Moment hierarchy for the spin-1 Heisenberg model on an eight-coordinated cubic net

Spins 1 sit on an infinite eight-coordinated cubic net. Its 3D cell has six sites (A1 to A6), and A2(0,−1,0) is A2 shifted by (0,−1,0) cells. Each cell's 24 bonds are equivalent, with J = 1: A1–A2, A1–A2(0,−1,0), A1–A3(0,0,−1), A1–A3(1,0,−1), A1–A4, A1–A4(−1,0,0), A1–A5, A1–A5(0,1,0), A2–A3, A2–A3(0,0,−1), A2–A4(−1,1,0), A2–A4(−1,1,1), A2–A6, A2–A6(0,1,0), A3–A5(−1,1,0), A3–A5(−1,1,1), A3–A6, A3–A6(−1,0,0), A4–A5, A4–A5(0,0,−1), A4–A6(0,0,−1), A4–A6(1,0,−1), A5–A6, A5–A6(0,−1,0).
H = Σ J Sᵢ·Sⱼ counts each bond once, with ħ = 1. Bound the ground-state energy per site, e.

Bounds and proved ranges are rounded outwards (lower ends down, upper ends up), and a tiny safety margin can shift even round values. Gaps and percentages come from the printed numbers.

Let c be the mean of ⟨S·S⟩ over the bonds. Then e = 4c. Squares give a first bound. Their four-spin terms cancel by S×S = iS, and an unbonded pair is given its extreme S·S.
Let S be A1's spin, and L the sum over A2, A2(0,−1,0), A3(0,0,−1), A3(1,0,−1), A4, A4(−1,0,0), A5, A5(0,1,0). For U = −8S − L + iS×L and V = 8 + S·L,
  0 ≤ U†·U + V² = 192 + 45S·L + 3L².
On average S·L = 8c and L² ≤ 64 + 8c, so 384c ≥ −384.
Multiplying by 1/96 gives e ≥ −4.0000.

Any state bounds e from above. These repeat a unit along the given cell vectors, perhaps with commuting or disjoint gates on top, so that interval arithmetic can evaluate them on the infinite lattice.
optimized unit | repeated by | e ≤
six unentangled spins | (1,0,0) (0,1,0) (0,0,1) | −2 + 10⁻⁶
six spins with 24 commuting gates exp(−iθSᶻSᶻ), one a bond, in local axes | (1,0,0) (0,1,0) (0,0,1) | −2.2659
one 10-site and one 8-site cluster | (1,1,−1) (1,0,1) (0,1,1) | −2.1238
one 10-site and one 8-site cluster joined by six 3-site gates | (1,0,0) (0,1,0) (0,0,3) | −2.1948

The matrix ⟨P†Q⟩ over any list of operators is positive semidefinite in every state. A ground state averaged over symmetries keeps its energy, so entries can be equated under translations and 48 point operations, and many vanish or coincide by spin symmetries and time reversal. Optimizing over the remaining entries, or moments, is a semidefinite program, whose dual certificate is verified in interval arithmetic. The list is centred on A1, with 1 included, and reach is the sum of an operator's sites' distances from the centre, in bonds. For example, with A1, A2, A4 as sites 0 to 2, the matrix's real part, summed over components, includes
P \ Q | S₀ | S₁ | S₂ | iS₀×S₁ | iS₀×S₂
S₀ | 2 | c | c | −c | −c
S₁ | c | 2 | ⟨S₁·S₂⟩ | c | 0
S₂ | c | ⟨S₁·S₂⟩ | 2 | 0 | c
iS₀×S₁ | −c | c | 0 | 4 − c − ⟨(S₀·S₁)²⟩ | 2⟨S₁·S₂⟩ − Re⟨(S₀·S₁)(S₀·S₂)⟩
iS₀×S₂ | −c | 0 | c | 2⟨S₁·S₂⟩ − Re⟨(S₀·S₁)(S₀·S₂)⟩ | 4 − c − ⟨(S₀·S₂)²⟩

rung | operators added (how many) | moments | e ≥ | relative gap to −2.2659 | seconds
1 | Sᵢ to reach 1 (9) | 6 | −4.0001 | 77% | <0.1
2 | Sᵢ to reach 2 (43) | 29 | −4.0001 | 77% | <0.1
3 | Sᵢ·Sⱼ on bonds to reach 3 (60) | 129 | −4.0001 | 77% | <0.1
4 | Sᵢ×Sⱼ on bonds to reach 3 (60) | 312 | −2.7446 | 21% | 0.2
5 | rank-2 SᵢSⱼ on bonds to reach 3 (60) | 312 | −2.7445 | 21% | 0.2
6 | products of spins two steps apart to reach 2 (174) | 1146 | −2.6763 | 18% | 1
7 | three-spin products to reach 2 (112) | 1275 | −2.6271 | 16% | 2
8 | Sᵢ to reach 3 (117); Sᵢ×Sⱼ on bonds to reach 4 (104); three-spin products to reach 3 (304) | 4281 | −2.5811 | 14% | 44
Rank 2 is the symmetric traceless part of the tensor product, and pairs two steps apart get all three products. Three-spin products live on connected triples, as Sᵢ(Sⱼ·Sₖ) and Sᵢ·(Sⱼ×Sₖ). A * marks a valid bound from a solve that stopped short.

Starting from rung 7's −2.6271, each group of operators is either dropped or extended by one shell, and the extensions' gains were used to choose rung 8:
operators | e ≥ if dropped | next reach (how many) | moments | e ≥ if extended
Sᵢ | −2.7790 | 3 (117) | 1762 | −2.6168
Sᵢ·Sⱼ on bonds | −2.6791 | 4 (104) | 1508 | −2.6266
Sᵢ×Sⱼ on bonds | −2.8111 | 4 (104) | 1741 | −2.6254
rank-2 SᵢSⱼ on bonds | −2.6271 | 4 (104) | 1974 | −2.6271
products of spins two steps apart | −2.6873 | 3 (438) | 3098 | −2.6163
three-spin products | −2.6763 | 3 (304) | 2780 | −2.5852*
Dropping Sᵢ×Sⱼ on bonds costs most, 0.184 or 51% of that rung's gap.

Rung 8 raises the −4.0000 worked out above to −2.5811, with a separate certificate that isn't printed. So −2.5811 ≤ e ≤ −2.2659, which is 0.2659 to 0.5811 below the unentangled state's −2. Diagonalizing 12 sites with periods (1,1,0) (1,0,1) (0,1,1) gives an uncertified −2.5000. Minimizing and maximizing a mean under rung 7 and e ≤ −2.2659 bounds it too.
symmetry-averaged mean | rung 8, uncertified | proved range
S·S on A1–A6 (2 steps) | 0.402 | −0.262 to 0.997
S·S on A1–A3 (2 steps) | 0.139 | −0.536 to 0.550
S·S on A1–A1(0,0,1) (3 steps) | −0.054 | ≥ −1.543
S·S on A1–A6(1,0,0) (3 steps) | −0.280 | ≥ −1.394
S·S on A1–A6(0,0,1) (4 steps) | 0.374 | ≥ −1.923

At other values of the spin S, rung 7 and a state with commuting gates, its repeating unit and angles chosen afresh for each row, give these bounds, beside the rung's uncertified means, all divided by S²:
S | e/S² ≥ | e/S² ≤ | relative gap | c | S·S on A1–A6
1/2 | −3.1896 | −2.5281 | 26% | −0.80 | 0.40
3/2 | −2.4174 | −2.1775 | 11% | −0.60 | 0.38
2 | −2.3121 | −2.1332 | 8.4% | −0.58 | 0.38
5/2 | −2.2488 | −2.1066 | 6.8% | −0.56 | 0.38
3 | −2.2067 | −2.0888 | 5.6% | −0.55 | 0.38